Extinction rate of a population with infection and hopping

Each site of an infinite chain is empty (0) or holds a particle (1). Strings of adjacent sites change as follows:
1 → 0 at rate 1
10 → 11 and 01 → 11 at rate 0.5 each
10 → 01 and 01 → 10 at rate 0.25 each
Bound the gap α above the empty state: the supremum of the rates at which the mean particle number decays exponentially from every finite start.

Bounds are rounded outwards (lower ones down, upper ones up). The percentage width comes from the printed bounds.

Let [w] count the occurrences of a pattern w, with * for any site, and let a prime denote the expected rate of change. Empty sites can be eliminated, as in [10] = [1] − [11]. Then
[1]′ = −[11]
[11]′ = [1] − 3.5[11] + 1.5[1*1] − [111]
[1*1]′ = 1.5[11] − 3[1*1] − [111] + 1.5[1**1] − 0.5[1*11] − 0.5[11*1]
[111]′ = [11] + [1*1] − 5.5[111] + 0.75[1*11] + 0.75[11*1] − [1111]

Lower bounds. These equations need not close. It is enough to find a combination F, at least a multiple of the particle number, with F′ ≤ −γF in every finite configuration; then α ≥ γ.
- F = [1] has F′ = −[11]. On the configurations 1, 11, 101, 111, 1001, 1011, 1101, 1111, −F′/F is 0, 0.50, 0, 0.67, 0, 0.33, 0.33, 0.75. In general −F′ = [11] ≥ 0, which does not show decay.
- F = 3[1] − [11] = 2[1] + [01] has F′ = −[1] + 0.5[11] − 1.5[1*1] + [111]. On the configurations 1, 11, 101, 111, 1001, 1011, 1101, 1111, −F′/F is 0.33, 0.30, 0.58, 0.36, 0.33, 0.50, 0.50, 0.39. In general −F′ − 0.3F = 0.1[010] + 1.5[101] + 0.4[111] ≥ 0, so α ≥ 0.3.
- F = 30[1] − 11[11] − 5[1*1] + 3[111] = 17[1] + 8[01] + 5[001] + 2[011] has F′ = −11[1] + 4[11] + 1.5[1*1] − 0.5[111] − 7.5[1**1] + 4.75[1*11] + 4.75[11*1] − 3[1111]. On the configurations 1, 11, 101, 111, 1001, 1011, 1101, 1111, −F′/F is 0.37, 0.37, 0.37, 0.36, 0.49, 0.41, 0.41, 0.37. In general −F′ − 0.36F = 0.02[1] + 0.18[01] + 0.3[101] + 0.14[0110] + 7.5[1001] + 2.75[1011] + 2.75[1101] + 0.86[1111] ≥ 0, so α ≥ 0.36.

Upper bounds. Ending the process once its particles span more than 3 sites only speeds the decay. The shapes 1, 11, 101, 111 then have the generator G = [[−2,1,0,0], [2,−3.5,0.5,1], [2,0.5,−5,1], [0,2,1,−4.5]]. The vector f = (20, 24, 16, 17) has −Gf = (16, 19, 11, 12.5) ≤ 0.800f, so α ≤ 0.800. Widths 2, 4, 6, 9, 12 with f optimized give 1.15, 0.613, 0.466, 0.404, 0.3887 (the last in 4 s).

An F with F′ ≥ −γF likewise gives α ≤ γ. Linear programs over the patterns up to each length, verified in integers, give:
length | α ≥ | α ≤ | seconds
1 | none | 1.00 | 0.2
2 | 0.313 | 0.650 | 0.2
3 | 0.366 | 0.511 | 0.2
4 | 0.3789 | 0.453 | 0.2
5 | 0.3823 | 0.424 | 0.2
6 | 0.3834 | 0.408 | 0.4
8 | 0.3839 | 0.3924 | 6

So 0.3839 ≤ α ≤ 0.3887, a width of 1.2% of the upper bound. Of the lengths tried, 2 is the first to prove exponential extinction.